A donor in a parabolic dot

The confinement has ω_x = 0.1, ω_y = 0.1 and ω_z = 0.5. In effective atomic units and without spin, H = ½p² + 0.005x² + 0.005y² + 0.125z² − 1/r. Enclose E, the lowest level with L_z = m = 0 and even parity under z → −z, in the 3D continuum.

Bounds, including intermediate ones, are rounded outwards (lower ones down, upper ones up). Gaps and percentages come from the printed numbers.

Expanded, H = H₀ − 1/r with H₀ = ½p² + 0.005ρ² + 0.125z², where ρ² = x² + y². Its transverse frequency is 0.1. Its spectrum in the sector starts at E₀ = 0.1 + 0.5·0.5 = 0.35.

Dropping the harmonic terms leaves the Coulomb level n = 1, so E ≥ −1/2. Giving 0.455p² to the attraction puts its level n = 1 at −0.5/0.91. Then H₀ − 0.455p² starts at 0.35·√0.09 ≥ 0.1050. Together, E ≥ −0.4445. From above, the trial function e^(−λr) with nℓ = 1s has ⟨H⟩ = 0.5λ² − λ + 0.135/λ², and λ = 1.2 gives E ≤ −0.3862.

To prove E ≥ ε, show that H − ε has no negative eigenvalue. For a share t of the kinetic energy, write H − ε = [t(p² + λ²)/2 − 1/r] + W. The bracket is diagonal in the Sturmians, which are Coulomb functions with the common exponent λ and ⟨1/r⟩ = 1. Its entries are tλn − 1, with n = radial nodes + ℓ + 1, so only the first few are negative. If W ≥ 0, then W ≥ WP(PWP)⁻¹PW for any projector P (Aronszajn), and with P on a few Sturmians that leaves a finite matrix. For one function φ, with w = ⟨s, Wφ⟩ on each Sturmian s, the determinant changes sign, so that one negative eigenvalue is lifted, if ⟨φ, Wφ⟩ + Σw²/(tλn − 1) < 0. Sturmians left out of a table have w = 0.

Take t = 0.706, λ = 1.3 and ε = −0.4074. Then H₀ − 0.353p² starts at 0.35·√0.294 ≥ 0.18977. That is at least ε + tλ²/2 = 0.18917, so W ≥ 0. For the single Sturmian φ with nℓ = 1s,
  Wφ = [0.3822/r − 0.4376 + 0.005ρ² + 0.125z²]φ.
The table has each operator's element between s and φ at λ = 1. By scaling, w is their sum with the weights −0.4376/1.3 ≈ −0.33662, 0.005/1.3³ ≈ 0.0022758 and 0.125/1.3³ ≈ 0.056896, plus 0.3822 for s = φ.
s (nℓ) | overlap | ρ² | z² | w | tλn − 1 | w²/(tλn − 1)
1s | 1 | 2 | 1 | 0.10703 | −0.0822 | −0.13936
2s | −√2/2 | −3√2 | −3√2/2 | 0.10768 | 0.8356 | 0.013876
3s | 0 | 2√3 | √3 | 0.10643 | 1.7534 | 0.0064602
3d | 0 | −√6 | √6 | 0.13379 | 1.7534 | 0.010209
4s | 0 | −1 | −1/2 | −0.030724 | 2.6712 | 3.53e-4
4d | 0 | 1 | −1 | −0.054620 | 2.6712 | 0.0011169
The last column and ⟨φ, Wφ⟩ = 0.10703 add up to −3.1e-4 < 0. That lifts the bracket's only negative entry, so E ≥ −0.4074.

A mixture φ = Σ c·s does better, at t = 0.87, λ = 1.1 and ε = −0.406. Then H₀ − 0.435p² starts at 0.35·√0.13 ≥ 0.12619. That covers ε + tλ²/2 = 0.12035. With ⟨X⟩ for ⟨s, Xφ⟩ at λ = 1.1,
  w = ⟨s, Wφ⟩ = 0.143·n·c − 0.199⟨1⟩ + 0.005⟨ρ²⟩ + 0.125⟨z²⟩.
s (nℓ) | c | ⟨1⟩ | ⟨ρ²⟩ | ⟨z²⟩ | w | tλn − 1 | w²/(tλn − 1)
1s | 8 | 6.630 | 8.833 | 4.417 | 0.4209 | −0.043 | −4.120
2s | 1 | −3.3244 | −14.982 | −7.4910 | −0.06373 | 0.914 | 0.0044
3s | 0 | −1.1134 | 6.0983 | 3.0492 | 0.6332 | 1.871 | 0.2143
3d | 0 | 0 | −8.216 | 8.216 | 0.9859 | 1.871 | 0.5195
4s | 0 | 0 | 3.552 | 1.776 | 0.2398 | 2.828 | 0.020
4d | 0 | 0 | −0.3646 | 0.3646 | 0.04375 | 2.828 | 6.8e-4
5s | 0 | 0 | −2.376 | −1.188 | −0.1604 | 3.785 | 0.0068
5d | 0 | 0 | 1.988 | −1.988 | −0.2386 | 3.785 | 0.015
Here Σ cw = 3.303 and the last column sums to −3.339. Their total is negative, so E ≥ −0.406.

Now P takes all Sturmians with n ≤ N. The upper bound is Rayleigh–Ritz's in the same shells, with its own λ, and both are checked in interval arithmetic.
N | functions | λ | t | lower | upper | gap/binding | seconds, given λ
1 | 1 | 1.3 | 0.706 | −0.4072 | −0.386 | 0.028 | 0.01
2 | 2 | 1.7 | 0.459 | −0.4066 | −0.392 | 0.019 | 0.01
3 | 4 | 1.4 | 0.629 | −0.40366 | −0.40245 | 0.0016 | 0.01
5 | 9 | 1.4 | 0.629 | −0.403381 | −0.403274 | 1.4e-4 | 0.01
7 | 16 | 2 | 0.3434 | −0.4033304 | −0.4033176 | 1.7e-5 | 0.03
10 | 30 | 2 | 0.3434 | −0.40332384 | −0.40332365 | 2.5e-7 | 0.04
λ and t are only roughly tuned in each row, so a row can do worse than an earlier bound. The binding energy obeys 0.75332365 ≤ E₀ − E ≤ 0.75332384, and relative gaps use its lower end. The earlier lower bounds fall short of the best upper one by 13% (free atom), 5.5% (shared kinetic energy), 0.54% (one-function projection) and 0.36% (mixture). For a host like CdTe (mass 0.1, permittivity 10) the energy unit is 27.2 meV, so this level lies about 20.5 meV below E₀.

Perturbation theory from −1/2 adds 0.135 at first order, and −0.06531 (ℓ = 0) and −0.048 (ℓ = 2) at second order. Its total, −0.4783, is below the best lower bound by 10% of the binding energy.

Keeping only the lowest angular momenta, at N = 7 and the same λ, with t searched afresh:
max ℓ | its weight in ψ at N = 10 (uncertified) | lower | upper
0 | 0.99206 | −0.4058 | −0.3942
2 | 0.00777 | −0.403385 | −0.40300
4 | 1.7e-4 | −0.4033319 | −0.403306

The best Ritz function's moments (uncertified), with the first trial's in brackets, are ⟨1/r⟩ ≈ 1.12 (1.20), ⟨ρ²⟩ ≈ 1.61 (1.39) and ⟨z²⟩ ≈ 0.566 (0.694).

Other levels, bounded the same way:
sector | level | lower | upper | level − E ≥ | ≤
m = 0, odd in z | 1 | 0.41856 | 0.41861 | 0.82188 | 0.82194
m = 1, even in z | 1 | 0.12531 | 0.12532 | 0.52863 | 0.52865
m = 1, odd in z | 1 | 0.67474 | 0.67475 | 1.07806 | 1.07808

Varying a factor on the confining frequencies:
factor | E₀ | binding at least | at most
0.3 | 0.105 | 0.59357 | 0.59358
0.7 | 0.245 | 0.69178 | 0.69182
1 | 0.35 | 0.75332 | 0.75333
1.4 | 0.49 | 0.82516 | 0.82517